Casimir inequalities for the spin-½ Heisenberg ladder with decorated rungs

Each cell n ∈ ℤ has spins aₙ, bₙ and cₙ of length ½ (ħ = 1), and

H = Σₙ [4 (aₙ·aₙ₊₁ + cₙ·cₙ₊₁) + aₙ·bₙ + bₙ·cₙ].

Bound the ground-state energy per cell, e, in exact rationals by adding angular momenta.

Bounds and percentage ranges are rounded outwards (lower ends down, upper ends up). The gap and percentages come from the printed bounds.

Averaged over n, let x = ⟨aₙ·aₙ₊₁ + cₙ·cₙ₊₁⟩/2 and y = ⟨aₙ·bₙ + bₙ·cₙ⟩/2, so that e = 8x + 2y. A block here is two groups of spins, with one coupling inside each and one between them. The pairs in a group of total length A add up to [A(A + 1) − Σs(s + 1)]/2, and groups of lengths A ≥ B have a scalar product in [−B(A + 1), AB]. A block's lowest level, averaged over its images under the lattice's symmetries, is a linear inequality on the means, and a linear program combines these.

Single bonds give x ≥ −3/4 and y ≥ −3/4, so e ≥ −6 − 3/2 = −15/2 = −7.5.

Blocks of three spins:
- a₂·(a₁ + a₃) ≥ −½×(1 + 1), so x ≥ −1/2 (the last optimum had −3/4).
- a₁·(b₁ + a₂) ≥ −½×(1 + 1), so x + y ≥ −1 (was −3/2).
Then e = 6x + 2(x + y) ≥ −3 − 2 = −5. An optimal point is x = −1/2, y = −1/2.

Blocks of four spins:
- a₂·(a₁ + b₂ + a₃) ≥ −½×(3/2 + 1), so 2x + y ≥ −5/4 (was −3/2).
Then e = 4x + 2(2x + y) ≥ −2 − 5/2 = −9/2 = −4.5. An optimal point is x = −1/2, y = −1/4. Such blocks of five or six gain nothing in x and y alone.

All two-group blocks of up to six among seven consecutive spins (ordered a₁, b₁, c₁, a₂, …), with 10 unknowns, stay at −9/2.

From above, take products of blocks in which two groups at full length are coupled to their least total spin. The projection theorem gives the moments, and a bond between blocks has their product. Periods of 1, 2 and 3 cells were searched.
- Single spins, repeated every two cells: point a₁, c₁, b₂ up and b₁, a₂, c₂ down. Then x = −1/4 and y = −1/4, so e ≤ −5/2 = −2.5.
- Pairs, repeated every two cells: couple a₁ with a₂ to a singlet, so that ⟨a₁·a₂⟩ = −3/4; likewise c₁ with c₂; point b₁, b₂ up. Then x = (−2×3/4 + 2×0)/4 = −3/8 and y = 0, so e ≤ −3.
- Up to five spins: nothing lower was found.

Numerically, weighted clusters of 13 spins certify e ≥ −4.159 (1 s for the best cluster tried), and a matrix-product state of bond dimension 32 certifies e ≤ −3.894 (1 s). The gap between the rational bounds −9/2 and −3 is 1.50, about 39% of |e| ≈ 3.894. By the numerical bounds, the rational lower bound's own error is 22 to 41% of that gap.

The matrix-product state has x = −0.4224 and y = −0.2577 (uncertified). Its excess over −9/2, which includes its own error, is the sum of each inequality's slack times its multiplier:

inequality | slack | multiplier | product
x ≥ −1/2 | 0.0776 | 4 | 0.3104
2x + y ≥ −5/4 | 0.1475 | 2 | 0.2950

These products, from the rounded means, add up to 0.6054.

With coupling J on the y bonds, e = 8x + 2Jy. Other blocks then matter too:
- b₁·(a₁ + c₁) ≥ −½×(1 + 1), so y ≥ −1/2.

J | optimal x, y | e ≥
0 to 2 | −1/2, −1/4 | −4 − (1/2)J
2 to 16 | −3/8, −1/2 | −3 − J